Density-matrix bounds for nitrilimine (HCNNH) as N1–C–H1 bends, (4e, 4o)

The model geometry is C1, with these bond lengths in Å: C–N1 1.19; N1–N2 1.23; C–H1 1.06; N2–H2 1.00. Angles: C–N1–N2 180°, H1–C–N1 136°, H2–N2–N1 115°. Dihedral: H1–C–N2–H2 −98°. From there the angle N1–C–H1 is set to θ = 90°, 105°, 120°, 135°, 150°, 165° and 180°, the two arms turning rigidly. At each point H is the Coulomb Hamiltonian of 4 electrons in the 4 natural orbitals of a singlet CASSCF/cc-pVDZ solution, with 9 inner orbitals kept full. This finite model is defined by its integrals in double precision, and its lower bounds say nothing about the continuum.

Orbitals at 135° (main atomic weights):
1: π(C–N1); N1 2p 46%, C 2p 44%
2: mixed; C 2p 54%, N2 2p 20%
3: π*(C–N1, N1–N2); N1 2p 38%, C 2p 26%, N2 2p 23%
4: π*(C–N1); C 2p 56%, N1 2p 37%

E(θ) is H's lowest singlet eigenvalue, in millihartree (mEh) from −147.794 hartree. The correlation energy will mean its depth below the restricted Hartree–Fock solution of H that is reached from Φ, the closed-shell determinant of these orbitals with most weight in that state. How do the lower bounds hold up along this path, and do MP2 or coupled cluster fall below them?

Energy bounds are rounded outwards (lower ones down, upper ones up), and MP2, CCSD and CCSD(T) energies towards E. The bounds' gaps, and the percentages that follow, come from the printed numbers.

⟨H⟩ is linear in the one- and two-electron density matrices (the moments), so its minimum under conditions that every state obeys is a lower bound, here certified in interval arithmetic. The minimizing moments are called the optimum. With annihilators a, occupations n = a†a and their total N, ⟨B†B⟩ ≥ 0 for any linear combination B of monomials aa (D), a†a† (Q) or a†a (G). For aaa (T1) or a†aa (T2), the three-electron terms cancel in ⟨B†B + BB†⟩ ≥ 0. The moments are spin-invariant, and obey the sum rules ⟨X(N − 4)⟩ = ⟨XS_z⟩ = 0 for X = 1 or a†a.

Full CI gives the trial state Ψ, which is numerically exact, so the gaps below are the lower bounds' own slack.
θ | natural occupations | weight of Φ | correlation energy | E ≤
90° | 1.94 1.94 0.06 0.05 | 0.94 | 62.5 | −44.560
105° | 1.94 1.92 0.07 0.07 | 0.93 | 68.9 | −65.940
120° | 1.93 1.91 0.09 0.07 | 0.92 | 74.7 | −77.357
135° | 1.93 1.91 0.09 0.07 | 0.92 | 77.9 | −80.906
150° | 1.93 1.92 0.08 0.07 | 0.93 | 78.4 | −79.572
165° | 1.93 1.93 0.07 0.07 | 0.93 | 77.5 | −76.691
180° | 1.94 1.93 0.07 0.06 | 0.94 | 76.9 | −75.140

Lower bounds, with each gap as a share of the correlation energy:
θ | DQ | DQG | DQG+T1 | DQG+T1+T2
90° | −227.5 (293%) | −47.62 (4.9%) | −45.810 (2.0%) | −44.876 (0.51%)
105° | −266 (290%) | −69.72 (5.5%) | −67.424 (2.2%) | −66.352 (0.60%)
120° | −287 (281%) | −81.32 (5.3%) | −78.993 (2.2%) | −77.872 (0.69%)
135° | −295 (275%) | −84.56 (4.7%) | −82.645 (2.2%) | −81.524 (0.79%)
150° | −296 (276%) | −82.75 (4.1%) | −81.397 (2.3%) | −80.283 (0.91%)
165° | −293 (279%) | −79.52 (3.7%) | −78.579 (2.4%) | −77.447 (0.98%)
180° | −291 (281%) | −77.84 (3.5%) | −77.058 (2.5%) | −75.896 (0.98%)
mean seconds | 0.02 | 0.04 | 0.05 | 0.1

Next is the DQG optimum, uncertified. An eigenvalue is the least value of a condition's mean square over B with coefficients of norm 1 (– if above −10⁻⁵).
θ | DQG gap | largest difference from Ψ's occupations | T1 eigenvalue | T2 eigenvalue | gap closed by T1
90° | 3.06 | 0.0079 | −0.0096 | −0.015 | 59%
105° | 3.78 | 0.010 | −0.012 | −0.018 | 61%
120° | 3.963 | 0.011 | −0.012 | −0.018 | 59%
135° | 3.654 | 0.010 | −0.0097 | −0.014 | 52%
150° | 3.178 | 0.0083 | −0.0057 | −0.0089 | 43%
165° | 2.829 | 0.0064 | −0.0027 | −0.0050 | 33%
180° | 2.70 | 0.0062 | −0.0021 | −0.0039 | 29%

At 90°, Ψ has the leading weights |2200⟩ 0.943, |2020⟩ 0.017, |1111⟩ 0.014 (digits are occupations of that point's natural orbitals, in order). The DQG optimum violates T1, for example on orbitals 1 [mixed], 2 [π(C–N1)], 3 [π*(C–N1)] and 4 [π*(C–N1, N1–N2)]. Take B₁ = a₄↑a₂↓a₂↑ and B₂ = a₃↓a₂↑a₁↑ (braces are anticommutators).
rounded mean of | Ψ | DQG
{B₁†, B₁} = n₂↑n₂↓n₄↑ + (1−n₂↑)(1−n₂↓)(1−n₄↑) = 1 − n₂↑ − n₂↓ − n₄↑ + n₂↑n₂↓ + n₂↑n₄↑ + n₂↓n₄↑ | 0.031 | 0.030
{B₂†, B₂} = n₁↑n₂↑n₃↓ + (1−n₁↑)(1−n₂↑)(1−n₃↓) | 0.006 | 0.003
{B₁†, B₂} = −[n₂↑ + (1−n₂↑)]a†₂↓a†₄↑a₃↓a₁↑ = −a†₂↓a†₄↑a₃↓a₁↑ | −0.012 | −0.015
In the last column the cross term's size exceeds the Cauchy–Schwarz limit √(0.030×0.003) = 0.009. For B = B₁ + 2B₂, ⟨B†B + BB†⟩ = 0.030 + 4×0.003 − 4×0.015 = −0.018, against 0.007 in Ψ. Alone, this 2×2 block gives E ≥ −47.03, closing 19% of the gap.

At 120°, where the DQG gap is largest in mEh, Ψ has the leading weights |2200⟩ 0.923, |2020⟩ 0.030, |1111⟩ 0.023. The DQG optimum violates T1, for example on orbitals 1 [π(C–N1)], 2 [mixed], 3 [π*(C–N1, N1–N2)] and 4 [π*(C–N1)]. Take B₁ = a₃↓a₃↑a₁↑ and B₂ = a₄↑a₃↑a₂↓.
rounded mean of | Ψ | DQG
{B₁†, B₁} = n₁↑n₃↑n₃↓ + (1−n₁↑)(1−n₃↑)(1−n₃↓) = 1 − n₁↑ − n₃↑ − n₃↓ + n₁↑n₃↑ + n₁↑n₃↓ + n₃↑n₃↓ | 0.050 | 0.053
{B₂†, B₂} = n₂↓n₃↑n₄↑ + (1−n₂↓)(1−n₃↑)(1−n₄↑) | 0.005 | 0.001
{B₁†, B₂} = [n₃↑ + (1−n₃↑)]a†₁↑a†₃↓a₄↑a₂↓ = a†₁↑a†₃↓a₄↑a₂↓ | 0.015 | 0.020
In the last column the cross term's size exceeds the Cauchy–Schwarz limit √(0.053×0.001) = 0.007. For B = B₁ − 2B₂, ⟨B†B + BB†⟩ = 0.053 + 4×0.001 − 4×0.020 = −0.023, against 0.010 in Ψ. Alone, this 2×2 block gives E ≥ −80.05, closing 32% of the gap.

At 135°, Ψ has the leading weights |2200⟩ 0.922, |2020⟩ 0.030, |1111⟩ 0.023. The DQG optimum violates T1, for example on orbitals 1 [π(C–N1)], 2 [mixed], 3 [π*(C–N1, N1–N2)] and 4 [π*(C–N1)]. Take B₁ = a₃↓a₂↑a₁↑ and B₂ = a₄↑a₁↓a₁↑.
rounded mean of | Ψ | DQG
{B₁†, B₁} = n₁↑n₂↑n₃↓ + (1−n₁↑)(1−n₂↑)(1−n₃↓) = 1 − n₁↑ − n₂↑ − n₃↓ + n₁↑n₂↑ + n₁↑n₃↓ + n₂↑n₃↓ | 0.005 | 0.003
{B₂†, B₂} = n₁↑n₁↓n₄↑ + (1−n₁↑)(1−n₁↓)(1−n₄↑) | 0.001 | −0.001
{B₁†, B₂} = [n₁↑ + (1−n₁↑)]a†₂↑a†₃↓a₄↑a₁↓ = a†₂↑a†₃↓a₄↑a₁↓ | −0.003 | −0.005
The last column's −0.001 for B₂ is already impossible, and the cross term makes it worse. For B = B₁ + B₂, ⟨B†B + BB†⟩ = 0.003 − 0.001 − 2×0.005 = −0.008, against 0.000 in Ψ. Alone, this 2×2 block gives E ≥ −84.39, closing 4.7% of the gap.

MP2, CCSD (iterated from the CISD amplitudes) and CCSD(T) are floating-point values for the same H, on the restricted Hartree–Fock solution that Φ relaxes to.
θ | HOMO–LUMO gap (hartree) | MP2 | CCSD | CCSD(T)
90° | 0.71 | −27.3 | −42.96 | −43.89
105° | 0.63 | −46.5 | −63.9 | −65.06
120° | 0.60 | −57.6 | −75.3 | −76.41
135° | 0.61 | −62.6 | −79.11 | −79.94
150° | 0.64 | −63.6 | −78.16 | −78.62
165° | 0.68 | −62.7 | −75.51 | −75.76
180° | 0.68 | −62.1 | −74.03 | −74.23
All the values shown lie above the upper bounds, and so above E.

One point's lower bound and another's upper bound enclose E(180°) − E(135°), which the trial energies put at 5.766.
conditions | at least | at most | width over that
DQG | −77.84 − (−80.906) = 3.066 | −75.140 − (−84.56) = 9.42 | 110%
DQG+T1 | −77.058 − (−80.906) = 3.848 | −75.140 − (−82.645) = 7.505 | 63%
DQG+T1+T2 | −75.896 − (−80.906) = 5.01 | −75.140 − (−81.524) = 6.384 | 24%
DQG+T1+T2 proves that 135° is the lowest of these points in this orbital space, whereas DQG+T1 cannot rule out 150°.